Glauber dynamics of the Ising antiferromagnet in a field on the triangular lattice with a site on every edge

Every site of the triangular lattice with a site on every edge (each corner site has 6 neighbours; each edge site has 2 neighbours) has a spin + or −. A configuration's weight has a factor 3/5 per bond with equal spins and 2 per +. At rate 1 each site is redrawn given the rest. Bound the generator's least nonzero decay rate Δ, for all large periodic systems whose sides are multiples of 6 cells.

All bounds and ranges are rounded outwards (lower limits down, upper ones up). The percentage width comes from the printed bounds.

Dobrushin's bound. A one-site difference between two coupled copies heals at rate 1. It spreads to a neighbour no faster than its influence, the total variation by which it changes that neighbour's law. So Δ ≥ 1 − Σ influence. Throughout, outside neighbours are treated as independent, even if shared or adjacent, which only adds cases. A site's law, as one neighbour (the partner) changes, with one row for each value of its odds:
other neighbours | odds +:− without the partner | P(+) if the partner is +, − | influence (decimals rounded up)
corner site:
+++++ | 486:3125 | 1458/17083, 162/787 | 0.1205
++++− | 54:125 | 162/787, 18/43 | 0.2128
+++−− | 6:5 | 18/43, 2/3 | 32/129
++−−− | 10:3 | 2/3, 50/59 | 32/177
+−−−− | 250:27 | 50/59, 1250/1331 | 0.0917
−−−−− | 6250:243 | 1250/1331, 31250/31979 | 0.0381
edge site:
+ | 6:5 | 18/43, 2/3 | 32/129
− | 10:3 | 2/3, 50/59 | 32/177
Here weighting corner and edge sites 19:11 multiplies each term by the neighbour's weight over the site's, and 1 − max((66/19)·32/129, (38/11)·32/129) gives Δ ≥ 113/817.

Pairs. Minus the generator is a sum H of projectors hₓ = 1 − (conditional average over site x), which commute unless adjacent, so H² ≥ H + Σ{h,h′} over bonds. Also {h,h′} ≥ −c(th + h′/t) for any t > 0, with c the two sites' maximal correlation given the rest. The largest distinct values:
their odds without each other | joint weights | c²
6:5, 6:5 | [[36,50], [50,25]] | 1600²/(86·75·86·75) = 1024/16641
So the largest c equals the largest influence, and this gains nothing on Dobrushin.

The coefficient of h may depend on the other sites, which h leaves alone. An exact check shows {h,h′} + ah + a′h′ ≥ 0 with these a, listed by the site's odds without its partner, for partner +, −:
corner site: 486:3125 → 0.126, 0.017; 54:125 → 0.147, 0.092; 6:5 → 0.143, 0.151; 10:3 → 0.1, 0.168; 250:27 → 0.042, 0.149; 6250:243 → 0.007, 0.126
edge site: 6:5 → 0.376, 0.481; 10:3 → 0.272, 0.376
Over its bonds, a site's a add up, for example, to 0.017 + 5·0.147 = 0.752 amid +++++− (corner); 2·0.092 + 4·0.143 = 0.756 amid ++++−− (corner); 3·0.151 + 3·0.1 = 0.753 amid +++−−− (corner); 4·0.168 + 2·0.042 = 0.756 amid ++−−−− (corner); 2·0.376 = 0.752 amid ++ (edge); 0.481 + 0.272 = 0.753 amid +− (edge); 2·0.376 = 0.752 amid −− (edge). The largest possible sum is 0.756, so Δ ≥ 0.244.

Clusters. A semidefinite program shares the products in H² among the bonds and the connected sets of k sites, so that each set's Σb{h,h′} + Σah is ≥ 0 for every boundary. Then Δ ≥ 1 − Σa, summed over the sets that contain a site.
k | shapes | boundary cases | Δ ≥ (each a constant) | Δ ≥ (each a depends on the neighbours) | unknowns in the latter | seconds
2 | 1 | 12 | 0.140 | 0.248 | 16 | 0.03
3 | 2 | 48 | 0.199 | 0.269 | 54 | 0.1
4 | 2 | 88 | 0.225 | 0.276 | 84 | 0.8
5 | 4 | 259 | 0.234 | 0.281 | 158 | 14
Without the positive products of non-neighbours, k = 5 gives 0.261.

Upper bound. Δ ≤ ⟨H²⟩/⟨H⟩ for any test function. Take Σεₓuₓ, with u = 1, −1 on +, − and ε alternating in sign, of size 2:1 on corner and edge sites. With dₓ = hₓuₓ, the ratio is 1 + 2Σ_bonds Re(ε*ε′)⟨dd′⟩/Σ_sites |ε|²⟨d²⟩. Each average lies between its extremes over all boundary conditions of a surrounding patch:
patch | ⟨d²⟩ corner | ⟨d²⟩ edge | ⟨dd′⟩ | Δ ≤
8 sites (0.03 s) | 0.646 to 0.731 | 0.655 to 0.931 | 0.122 to 0.18 | 0.488
10 sites (0.03 s) | 0.655 to 0.731 | 0.672 to 0.914 | 0.125 to 0.176 | 0.471
14 sites (0.04 s) | 0.67 to 0.728 | 0.713 to 0.847 | 0.133 to 0.16 | 0.415
20 sites (0.8 s) | 0.682 to 0.725 | 0.726 to 0.842 | 0.138 to 0.159 | 0.390
Per cell, the last is 1 + (−24·0.138)/(4·0.725 + 3·0.842). So 0.281 ≤ Δ ≤ 0.390, a width of 28% of the upper bound.